A rotor, row by row in Fourier space

(a) A particle on a ring has H = p² + V on 2π-periodic functions, with p = −i d/dθ and V = −4 cos θ − (1/2) cos 3θ. Enclose its lowest energy E₀.
(b) As in (a), with H = (p − 1/4)² + V.

Bounds are rounded outwards (lower ones down, upper ones up). Gaps and percentages come from the rounded numbers as printed.

(a) On e^(inθ), H has the diagonal dₙ = n², with −2 at distance 1 and −1/4 at distance 3. For weights wₙ > 0, 2|ab| ≤ ta² + b²/t with t = wₘ/wₙ on each link shows that H ≥ E if (dₙ − E)wₙ ≥ Σ|Hₙₘ|wₘ, summed over m ≠ n, in every row. Start from w = 1 and raise the weights to the least integers that work.

For E = −3 the weights are 2, 5, 7, 5, 2 at n = −2, …, 2, and by symmetry half the rows suffice:
  n = 0: 3·7 = 21 ≥ 2(5 + 5) + (1/4)(1 + 1) = 41/2
  n = 1: 4·5 = 20 ≥ 2(7 + 2) + (1/4)(2 + 1) = 75/4
  n = 2: 7·2 = 14 ≥ 2(5 + 1) + (1/4)(5 + 1) = 27/2
Further out w = 1, the left side is at least 12 and the right at most 8. So E₀ ≥ −3.

For E = −14/5 the weights are 2, 7, 19, 28, 19, 7, 2 at n = −3, …, 3, and by symmetry half the rows suffice:
  n = 0: (14/5)·28 = 392/5 ≥ 2(19 + 19) + (1/4)(2 + 2) = 77
  n = 1: (19/5)·19 = 361/5 ≥ 2(28 + 7) + (1/4)(7 + 1) = 72
  n = 2: (34/5)·7 = 238/5 ≥ 2(19 + 2) + (1/4)(19 + 1) = 47
  n = 3: (59/5)·2 = 118/5 ≥ 2(7 + 1) + (1/4)(28 + 1) = 93/4
Further out w = 1, the left side is at least 94/5 and the right at most 11. So E₀ ≥ −14/5 = −2.8.

The amplitudes 1, 3, 8, 12, 8, 3, 1 from n = −3 give E₀ ≤ [9 + 36 + 64 + 64 + 36 + 9 − 4(3 + 24 + 96 + 96 + 24 + 3) − (1/2)(12 + 24 + 24 + 12)]/(1 + 9 + 64 + 144 + 64 + 9 + 1) = −401/146 < −2.746.

So −2.800 ≤ E₀ ≤ −2.746, a gap of 3.1% of the zero-point energy (1.74). Numerically (uncertified) E₀ ≈ −2.7570. On the same scale the lower bounds −3.000 and −2.800 miss it by 14% and 2.5%, and the upper by 0.63%.

(b) On e^(inθ), H has the diagonal dₙ = (n − 1/4)², with −2 at distance 1 and −1/4 at distance 3.

For E = −3 the weights are 2, 5, 8, 7, 3 at n = −2, …, 2:
  n = −2: (129/16)·2 = 129/8 ≥ 2(1 + 5) + (1/4)(1 + 7) = 14
  n = −1: (73/16)·5 = 365/16 ≥ 2(2 + 8) + (1/4)(1 + 3) = 21
  n = 0: (49/16)·8 = 49/2 ≥ 2(5 + 7) + (1/4)(1 + 1) = 49/2
  n = 1: (57/16)·7 = 399/16 ≥ 2(8 + 3) + (1/4)(2 + 1) = 91/4
  n = 2: (97/16)·3 = 291/16 ≥ 2(7 + 1) + (1/4)(5 + 1) = 35/2
Further out w = 1, the left side is at least 169/16 and the right at most 41/4. So E₀ ≥ −3.

For E = −14/5 the weights are 2, 7, 21, 37, 31, 13, 4, 2 at n = −3, …, 4:
  n = −3: (1069/80)·2 = 1069/40 ≥ 2(1 + 7) + (1/4)(1 + 37) = 51/2
  n = −2: (629/80)·7 = 4403/80 ≥ 2(2 + 21) + (1/4)(1 + 31) = 54
  n = −1: (349/80)·21 = 7329/80 ≥ 2(7 + 37) + (1/4)(1 + 13) = 183/2
  n = 0: (229/80)·37 = 8473/80 ≥ 2(21 + 31) + (1/4)(2 + 4) = 211/2
  n = 1: (269/80)·31 = 8339/80 ≥ 2(37 + 13) + (1/4)(7 + 2) = 409/4
  n = 2: (469/80)·13 = 6097/80 ≥ 2(31 + 4) + (1/4)(21 + 1) = 151/2
  n = 3: (829/80)·4 = 829/20 ≥ 2(13 + 2) + (1/4)(37 + 1) = 79/2
  n = 4: (1349/80)·2 = 1349/40 ≥ 2(4 + 1) + (1/4)(31 + 1) = 18
Further out w = 1, the left side is at least 1669/80 and the right at most 23/2. So E₀ ≥ −14/5 = −2.8.

The amplitudes 1, 3, 8, 14, 12, 5, 1 from n = −3 give E₀ ≤ [169/16 + 729/16 + 100 + 49/4 + 81 + 1225/16 + 121/16 − 4(3 + 24 + 112 + 168 + 60 + 5) − (1/2)(14 + 36 + 40 + 14)]/(1 + 9 + 64 + 196 + 144 + 25 + 1) = −2413/880 < −2.742.

So −2.800 ≤ E₀ ≤ −2.742, a gap of 3.3% of the zero-point energy (1.74). Numerically (uncertified) E₀ ≈ −2.7569. On the same scale the lower bounds −3.000 and −2.800 miss it by 14% and 2.5%, and the upper by 0.86%.